Frustrating spins 1/2 on a 10-site fragment of the triangular lattice

All 10 sites have spin s = 1/2. H = Σ J Sᵢ·Sⱼ over 14 bonds:
J = 1 on 1–3, 2–3, 3–4, 3–5, 4–6, 5–7, 6–9, 7–10, 8–9, 8–10
J = x on 1–4, 2–5, 6–8, 7–8
As x rises from 0, bound the first point x* at which the ground state's total spin changes.

Bounds are rounded outwards (lower ones down, upper ones up), and the intercepts and slopes of the states' lines are rounded up. Percentages come from the printed bounds.

Write H = A + xB. For x ≤ 0, Lieb–Mattis applies to the sublattices {1,2,4,5,9,10} and {3,6,7,8}, of spins 6×1/2 = 3 and 4×1/2 = 2, so S = 1. Let E be the lowest energy with S = 1, and F that of the other 5 sectors. Certified diagonalization (<0.1 s) gives, at x = 0:
S | multiplets | energy ≥ | slope ⟨B⟩ ≤
0 | 42 | −3.809 | 0.130
1 | 90 | −4.166 | 0.733
2 | 75 | −3.442 | 0.843
3 | 35 | −1.978 | 0.925
4 | 9 | −0.093 | 0.985
The one sector left out has energy ≥ 2.499.

Split B into solvable pieces, with S(…) summing spins:
  S₈·S(6,7) ≥ −(1/2)×(1 + 1) = −1
  S₁·S₄ ≥ −(1/2)×(1/2 + 1) = −0.75; likewise S₂·S₅
So B ≥ −1 − 2×0.75 = −2.5. By Weyl, F ≥ −3.809 − 2.5x while E's state at x = 0 gives E ≤ −4.165 + 0.733x, so x* ≥ 0.356/3.233 ≥ 0.110.

E and F are concave, so they lie above their chords and below their states' lines ⟨A⟩ + x⟨B⟩. The spin holds while one of E's lines is under F's chords, and has changed once one of F's lines is under E's chords. A coarse scan first finds the spin changed at x = 1, so start there.
x = 1: E ≥ −3.814 with line −3.452 − 0.361x, and F ≥ −3.982 (S = 0) with line −3.463 − 0.518x.
  −4.165 + 0.733x minus F's chord is −0.356 at 0 and 0.55 at 1, so x* ≥ 1×0.356/0.906 ≥ 0.39.
  −3.463 − 0.518x minus E's chord is 0.703 at 0 and −0.167 at 1, so x* ≤ 1×0.703/0.87 ≤ 0.81.
x = 0.5: E ≥ −3.862 with line −4.077 + 0.433x, and F ≥ −3.817 (S = 0) with line −3.735 − 0.161x.
  [0, 0.5] is safe: at worst, at 0.5, −3.860 < −3.817.
  −4.077 + 0.433x minus F's chord is −0.0435 at 0.5 and 0.338 at 1, so x* ≥ 0.5 + 0.5×0.0435/0.3815 ≥ 0.55.
  −3.735 − 0.161x minus E's chord is 0.0465 at 0.5 and −0.082 at 1, so x* ≤ 0.5 + 0.5×0.0465/0.1285 ≤ 0.69.
x = 0.75: E ≥ −3.789 with line −3.881 + 0.125x, and F ≥ −3.877 (S = 0) with line −3.632 − 0.325x.
  −4.077 + 0.433x minus F's chord is −0.0435 at 0.5 and 0.12475 at 0.75, so x* ≥ 0.5 + 0.25×0.0435/0.16825 ≥ 0.564.
  −3.735 − 0.161x minus E's chord is 0.0465 at 0.5 and −0.06675 at 0.75, so x* ≤ 0.5 + 0.25×0.0465/0.11325 ≤ 0.603.
x = 0.58: E ≥ −3.83 with line −4.032 + 0.35x, and F ≥ −3.832 (S = 0) with line −3.708 − 0.211x.
  −4.032 + 0.35x minus F's chord is −0.04 at 0.5 and 0.003 at 0.58, so x* ≥ 0.5 + 0.08×0.04/0.043 ≥ 0.5744.
  −3.708 − 0.211x minus E's chord is 0.0485 at 0.5 and −0.00038 at 0.58, so x* ≤ 0.5 + 0.08×0.0485/0.04888 ≤ 0.5794.
x = 0.577: E ≥ −3.831 with line −4.0345 + 0.3529x, and F ≥ −3.8305 (S = 0) with line −3.7096 − 0.2094x.
  [0.5, 0.577] is safe: at worst, at 0.577, −3.8308 < −3.8305.
  −4.0345 + 0.3529x minus F's chord is −0.0003767 at 0.577 and 0.002182 at 0.58, so x* ≥ 0.577 + 0.003×0.0003767/0.0025587 ≥ 0.5774.
  −3.7096 − 0.2094x minus E's chord is 0.0005762 at 0.577 and −0.001052 at 0.58, so x* ≤ 0.577 + 0.003×0.0005762/0.0016282 ≤ 0.5781.

So 0.5774 ≤ x* ≤ 0.5781. The width is 0.12% of the lower end, and Weyl's bound reached 19% of that end. To first order in x, S = 0 would cross at (−3.809 + 4.166)/(0.733 − 0.13) ≈ 0.592. Classical spins start to cant near 0.500. Further diagonalization finds a ground state with S = 0 at x = 0.58, 1 and 1.5; S = 1 at x = 2, 3, 5 and 10.